Be³⁺ in a spherical cavity with a Robin wall: Temple and Lehmann bounds

In atomic units, H = −½∇² − 4/r acts in the 3D continuum region r < 4, with ∂ψ/∂r = −0.25ψ at r = 4. Enclose E, the lowest level with ℓ = 3. Levels are counted within that sector.

Bounds, including intermediate ones, are rounded outwards (lower ones down, upper ones up). Gaps and percentages come from the printed numbers.

If E < ρ ≤ E₂, the second level, then (H − E)(H − ρ) ≥ 0. That gives Temple's E ≥ ⟨H⟩ − variance/(ρ − ⟨H⟩) whenever ⟨H⟩ < ρ. A polynomial with one node whose local energy Hψ/ψ is proved to exceed 0.61 shows that E₂ does too. Rounding down, take ρ = 0.6.

Put r = 4x and write the radial function as r³ f(x). On 0 < x < 1,
  Hf = [−x f″ − 8f′ − 32f]/(32x).
The measure is x⁸ dx, and f needs f′(1) = −4f(1). The first three basis functions are
  f₁ = 5 − 4x,  Hf₁ = −4/x + 4
  f₂ = 6x − 5x²,  Hf₂ = −(3/2)/x − 51/16 + 5x
  f₃ = 7x² − 6x³,  Hf₃ = −63/16 − (11/8)x + 6x²
i, j | ⟨fᵢ, fⱼ⟩ | ⟨fᵢ, Hfⱼ⟩ | ⟨Hfᵢ, Hfⱼ⟩
1, 1 | 23/99 | −1/10 | 4/63
1, 2 | 7/33 | −14/165 | 125/2016
2, 2 | 28/143 | −23/330 | 3797/59136
1, 3 | 167/858 | −4/55 | 977/15840
2, 3 | 33/182 | −3947/68640 | 2867/42240
3, 3 | 11/65 | −2165/48048 | 13933/183040

Alone, f₁ has ⟨H⟩ = −99/230 ≈ −0.4304 and variance 0.08802. Subtracting 0.08802/1.030 ≈ 0.0855 gives E ≥ −0.5159.
The 2×2 secular equation 84ε² − 38ε − 39 = 0 has roots −0.49175 and 0.94414 (rounded up), so E ≤ −0.49175. Lehmann's vector, which maximizes the Temple bound, is near
  f = 2f₁ − f₂ = 10 − 14x + 5x²,
  Hf = −(13/2)/x + 179/16 − 5x,
with ⟨H⟩ = −1677/3560 ≈ −0.4711 and variance 0.03174. Subtracting 0.03174/1.071 ≈ 0.0296 gives E ≥ −0.5007.
The 3×3 secular equation 1122816ε³ − 3923712ε² + 144326ε + 1190371 = 0 has roots −0.49937, 0.63137 and 3.3626 (rounded up), so E ≤ −0.49937. Lehmann's vector is near
  f = 8f₁ − 6f₂ + f₃ = 40 − 68x + 37x² − 6x³,
  Hf = −23/x + 755/16 − (251/8)x + 6x²,
with ⟨H⟩ ≈ −0.4818 and variance 0.02003. Subtracting 0.02003/1.082 ≈ 0.0185 gives E ≥ −0.5003.

More polynomials close the gap, which is given relative to Δ = E₂ − E ≈ 1.11:
functions | Ritz upper | Temple with Ritz's vector | Lehmann lower | gap/Δ | seconds
1 | −0.430 | −0.516 | −0.516 | 0.077 | 0.002
2 | −0.4917 | −0.5147 | −0.5004 | 0.0078 | 0.002
3 | −0.49937 | −0.50291 | −0.50028 | 8.2e-4 | 0.003
4 | −0.49997 | −0.50026 | −0.50017 | 1.8e-4 | 0.005
6 | −0.49999997 | −0.50000046 | −0.50000035 | 3.4e-7 | 0.007
8 | −0.49999999999 | −0.50000000021 | −0.50000000015 | 1.4e-10 | 0.009

At ρ = 0.6, raising the lower bound from −0.50028 to −0.50000000015 closes 31% of the 3-function gap.

Local-energy bounds on the lowest level at four values of ℓ:
ℓ | lower | upper
0 | −8.0001 | −8.0000
1 | −2.0020 | −2.0019
2 | −0.9527 | −0.9526
3 | −0.5001 | −0.4999
So E lies above the lowest levels of ℓ = 0, 1 and 2.